Ground state of 24 particles with the Coulomb repulsion 1/r on a ring torus

24 identical classical particles lie on the torus (ρ − 2)² + z² = 1 (ρ is the distance from the z axis). Each of the 276 pairs adds v = 1/r, with r the straight-line distance. Enclose the lowest energy E₀ over all configurations.

Bounds are rounded outwards (lower ones down, upper ones up). Gaps come from the printed bounds.

The tangent in r² at r = 4.33 gives v ≥ 0.34642 − 0.006159r² (rounded outwards). All points lie in a ball of squared radius 9, so Σ_pairs r² ≤ 5184, and E₀ ≥ 63.6. A regular 24-gon at ρ = 3 has the distances 0.783, 1.553, 2.296, 3, 3.653, 4.243, 4.76, 5.196, 5.543, 5.796, 5.949, 6. Unrounded, they give v = 1.277, 0.6440, 0.4355, 0.3333, 0.2738, 0.2357, 0.2101, 0.1925, 0.1804, 0.1725, 0.1681, 0.1667, so E₀ ≤ 101.0.

The best of 600 numerical descents (point group D8h), with its particles grouped by place on the meridian, and with distances and energies from the unrounded positions:
particles | ρ | z | azimuths φ (°) | nearest r | Σv within
8 | 2.517 | 0.856 | 0 45 90 135 180 225 270 315 | 1.454 | 8.915
8 | 3 | 0 | 23 68 113 158 203 248 293 338 | 1.454 | 7.480
8 | 2.517 | −0.856 | 0 45 90 135 180 225 270 315 | 1.454 | 8.915
Pairs between rows add 22.332 (1 with 2), 19.665 (1 with 3), 22.332 (2 with 3). The total, verified and rounded up, gives E₀ ≤ 89.639.

Let K(x, x′) = Σ_m K_m(s, s′) cos m(φ − φ′), s being the place on the meridian. If each K_m is a positive semidefinite form in a few functions of s, then Σ_ij K, with i = j included, is a sum of squares. Subtracting it and sharing the one-body terms among the pairs gives E₀ ≥ 276 min [v − 2K(x, x′) + W(x) + W(x′)] with W = −K(x, x)/23. With functions adapted to the trial configuration above, a semidefinite program picks K at sampled positions, and the minimum is then bounded rigorously on small cells that cover all positions. Its dual, the relaxed optimum, is a pair distribution that no configuration need have. The table gives its (uncertified) particle count and mean z in zones cut midway between the rows above. Gaps are relative to 24a|v′(a)| = 16.6, with a = 1.45 the median nearest distance.
functions for m = 0, 1, … | relaxed optimum | lower bound | gap | seconds
4 2 2 1 | 0.16 at 0.67, 23.61 at ≈0, 0.23 at −0.58 | 80.25 | 57% | 5.1
6 3 3 2 2 1 | 8.41 at 0.65, 6.36 at 0.05, 9.23 at −0.63 | 86.93 | 16% | 4.9
8 5 5 4 3 3 2 1 1 | 11.22 at 0.71, 1.48 at 0.02, 11.3 at −0.7 | 89.223 | 2.5% | 8.9
10 9 7 7 6 5 4 4 3 2 2 1 | 7.66 at 0.87, 8.69 at ≈0, 7.65 at −0.87 | 89.608 | 0.19% | 16
12 11 11 10 9 8 7 6 5 5 4 3 3 2 1 1 | 7.83 at 0.86, 8.33 at ≈0, 7.84 at −0.86 | 89.618 | 0.13% | 25

A harmonic costs nothing on a thin ring where its own sum vanishes. On the trial's first row of 8, the unrounded angles give Σ_ij cos m(φ − φ′) = 0, 0, 0, 0, 0, 0, 0, 64, 0, 0, 0, 0, 0, 0 for m = 1 to 14. Most of the best kernel's gap of 0.021 is lost in passing from sampled positions to whole cells.

In all, 89.618 ≤ E₀ ≤ 89.639, a gap of 0.13% against the tangent's 157%.